Consistent marginals for the spin-½ XXZ chain with a three-spin term

Each site n ∈ ℤ has a spin Sₙ of length ½ (ħ = 1), and

H = Σₙ [SˣₙSˣₙ₊₁ + SʸₙSʸₙ₊₁ + 0.5 SᶻₙSᶻₙ₊₁ + SˣₙSᶻₙ₊₁Sˣₙ₊₂ + SʸₙSᶻₙ₊₁Sʸₙ₊₂].

Bound the ground-state energy per site, e, by requiring a cluster's density matrix to look translation invariant.

Gaps and percentages come from the printed, rounded numbers, unless stated otherwise.

On S₁…S₄, sharing each term equally among its copies gives

K = (1/3) (Sˣ₁Sˣ₂ + Sʸ₁Sʸ₂ + Sˣ₂Sˣ₃ + Sʸ₂Sʸ₃ + Sˣ₃Sˣ₄ + Sʸ₃Sʸ₄) + (1/6) (Sᶻ₁Sᶻ₂ + Sᶻ₂Sᶻ₃ + Sᶻ₃Sᶻ₄) + (1/2) (Sˣ₁Sᶻ₂Sˣ₃ + Sʸ₁Sᶻ₂Sʸ₃ + Sˣ₂Sᶻ₃Sˣ₄ + Sʸ₂Sᶻ₃Sʸ₄),

whose translates add up to H. The lowest sectors of K begin at −0.401 for total Sᶻ = −1 (4 states), −0.46491 for 0 (6) and −0.215 for 1 (4). So e ≥ −0.4650 (bounds are verified and rounded outwards). Averaged over translations, the true state has the same reduced density matrix (marginal) on S₁S₂S₃ and S₂S₃S₄, and minimizing ⟨K⟩ under that condition raises the bound to −0.4364. To see what matters, each row below requires one more operator to have the same mean on all its copies in the cluster. Each was picked for its gain and simplicity, from up to 13 tried at that step.

operator | copies' means in the previous optimal density matrix | e ≥ | part of the full gain so far | lost if only this row is dropped (from unrounded values)
SᶻₙSᶻₙ₊₁ | −0.19, −0.07, −0.19 | −0.4472 | 62% | 2%
Sᶻₙ | 0.10, −0.10, −0.10, 0.10 | −0.4376 | 96% | 13%
SˣₙSˣₙ₊₁ + SʸₙSʸₙ₊₁ | −0.331, −0.324, −0.331 | −0.4364 | 100% | 4%

The multipliers of these conditions add terms that cancel between translates. Rounded, they give the certificate

K′ = 0.18 (Sˣ₁Sˣ₂ + Sʸ₁Sʸ₂) + 0.64 (Sˣ₂Sˣ₃ + Sʸ₂Sʸ₃) + 0.18 (Sˣ₃Sˣ₄ + Sʸ₃Sʸ₄) + 0.34 Sᶻ₁Sᶻ₂ − 0.18 Sᶻ₂Sᶻ₃ + 0.34 Sᶻ₃Sᶻ₄ + 0.5 (Sˣ₁Sᶻ₂Sˣ₃ + Sʸ₁Sᶻ₂Sʸ₃) + 0.5 (Sˣ₂Sᶻ₃Sˣ₄ + Sʸ₂Sᶻ₃Sʸ₄) + 0.06 Sᶻ₁ − 0.06 Sᶻ₂ − 0.06 Sᶻ₃ + 0.06 Sᶻ₄.

On ↑↑↓↓, ↑↓↑↓, ↑↓↓↑, ↓↑↑↓, ↓↑↓↑, ↓↓↑↑ the matrix is [[0.215, 0.32, −0.125, 0.125, 0, 0], [0.32, −0.125, 0.09, 0.09, 0, 0], [−0.125, 0.09, −0.095, 0, 0.09, −0.125], [0.125, 0.09, 0, −0.335, 0.09, 0.125], [0, 0, 0.09, 0.09, −0.125, 0.32], [0, 0, −0.125, 0.125, 0.32, 0.215]]. The lowest sectors of K′ begin at −0.4372 for total Sᶻ = −1, −0.4378 for 0 and −0.225 for 1. So e ≥ −0.4378. The last row's −0.4364 uses the multipliers before rounding, in a separate certificate.

On S₁…S₆, equal shares give −0.4266, and equal marginals on S₁…S₅ and S₂…S₆ give −0.4143.

operator | copies' means in the previous optimal density matrix | e ≥ | part of the full gain so far | lost if only this row is dropped (from unrounded values)
SˣₙSˣₙ₊₁ + SʸₙSʸₙ₊₁ | −0.42, −0.24, −0.39, −0.24, −0.42 | −0.4170 | 78% | 47%
SˣₙSᶻₙ₊₁Sˣₙ₊₂ + SʸₙSᶻₙ₊₁Sʸₙ₊₂ | −0.059, −0.045, −0.045, −0.059 | −0.4167 | 80% | 15%
Sᶻₙ | 0.04, −0.12, −0.08, −0.08, −0.12, 0.04 | −0.4150 | 94% | 14%
SˣₙSˣₙ₊₂ + SʸₙSʸₙ₊₂ | 0.188, 0.192, 0.192, 0.188 | −0.4149 | 95% | 0.7%

Rounded, the multipliers of these conditions give

K″ = 0.11 (Sˣ₁Sˣ₂ + Sʸ₁Sʸ₂) + 0.25 (Sˣ₂Sˣ₃ + Sʸ₂Sʸ₃) + 0.28 (Sˣ₃Sˣ₄ + Sʸ₃Sʸ₄) + 0.25 (Sˣ₄Sˣ₅ + Sʸ₄Sʸ₅) + 0.11 (Sˣ₅Sˣ₆ + Sʸ₅Sʸ₆) + 0.1 Sᶻ₁Sᶻ₂ + 0.1 Sᶻ₂Sᶻ₃ + 0.1 Sᶻ₃Sᶻ₄ + 0.1 Sᶻ₄Sᶻ₅ + 0.1 Sᶻ₅Sᶻ₆ + 0.1 (Sˣ₁Sᶻ₂Sˣ₃ + Sʸ₁Sᶻ₂Sʸ₃) + 0.4 (Sˣ₂Sᶻ₃Sˣ₄ + Sʸ₂Sᶻ₃Sʸ₄) + 0.4 (Sˣ₃Sᶻ₄Sˣ₅ + Sʸ₃Sᶻ₄Sʸ₅) + 0.1 (Sˣ₄Sᶻ₅Sˣ₆ + Sʸ₄Sᶻ₅Sʸ₆) + 0.02 Sᶻ₁ + 0.02 Sᶻ₂ − 0.04 Sᶻ₃ − 0.04 Sᶻ₄ + 0.02 Sᶻ₅ + 0.02 Sᶻ₆ − 0.02 (Sˣ₁Sˣ₃ + Sʸ₁Sʸ₃) + 0.02 (Sˣ₂Sˣ₄ + Sʸ₂Sʸ₄) + 0.02 (Sˣ₃Sˣ₅ + Sʸ₃Sʸ₅) − 0.02 (Sˣ₄Sˣ₆ + Sʸ₄Sʸ₆).

The lowest sectors of K″ begin at −0.4146 for total Sᶻ = −1, −0.4153 for 0 and −0.322 for 1. So e ≥ −0.4153. The last row's −0.4149 uses the multipliers before rounding, and the full −0.4143 uses all the conditions, in separate certificates.

Matrix-product states of bond dimension χ give e ≤ −0.384 (χ = 2), −0.393 (χ = 4) and −0.395 (χ = 8 to 32). The best product state found has −0.260, so the correlation energy is about 0.135. The table's three lower bounds impose no condition, equal means for the terms of H, and equal marginals. The gap from the third to −0.395 is given relative to the correlation energy.

cluster | states | no condition | terms of H | marginals | gap | time
S₁S₂S₃ | 8 | −0.547 | −0.547 | −0.542 | 109% | 0.4 s
S₁…S₄ | 16 | −0.4650 | −0.441 | −0.4364 | 31% | 0.05 s
S₁…S₅ | 32 | −0.463 | −0.436 | −0.436 | 30% | 0.06 s
S₁…S₆ | 64 | −0.4266 | −0.416 | −0.4143 | 14% | 0.1 s
S₁…S₇ | 128 | −0.4376 | −0.4146 | −0.414 | 14% | 0.2 s
S₁…S₈ | 256 | −0.426 | −0.408 | −0.407 | 8.9% | 2 s

Hence −0.407 ≤ e ≤ −0.395. The lower bound comes from the marginals on S₁…S₈, by a separate certificate that is not printed. On S₁…S₈, operators outside H close 8% of the gap left at −0.408.

uncertified mean | optimum on 4 spins | on 8 | trial state
SˣₙSˣₙ₊₁ + SʸₙSʸₙ₊₁ | −0.329 | −0.309 | −0.305
SᶻₙSᶻₙ₊₁ | −0.115 | −0.100 | −0.105
SˣₙSᶻₙ₊₁Sˣₙ₊₂ + SʸₙSᶻₙ₊₁Sʸₙ₊₂ | −0.050 | −0.048 | −0.038
Sᶻₙ | −0.081 | −0.094 | −0.081

The optimum has entropy 0.91 bits on S₁…S₄ but 1.23 on S₁S₂S₃, a drop that no translation-invariant state can have. On S₁…S₈ the drop is 0.41 bits.

With coefficient g on O = SˣₙSᶻₙ₊₁Sˣₙ₊₂ + SʸₙSᶻₙ₊₁Sʸₙ₊₂, equal marginals within S₁…S₇ and freshly optimized trial states with χ ≤ 16 give:

g | e ≥ | e ≤ | product state | gap | ⟨O⟩ at the optimum | in the trial state
0.25 | −0.388 | −0.376 | −0.251 | 9.6% | −0.017 | −0.011
0.5 | −0.395 | −0.380 | −0.253 | 12% | −0.039 | −0.021
1 | −0.414 | −0.395 | −0.260 | 14% | −0.039 | −0.038
1.5 | −0.437 | −0.417 | −0.271 | 14% | −0.055 | −0.050
2 | −0.467 | −0.444 | −0.285 | 14% | −0.065 | −0.058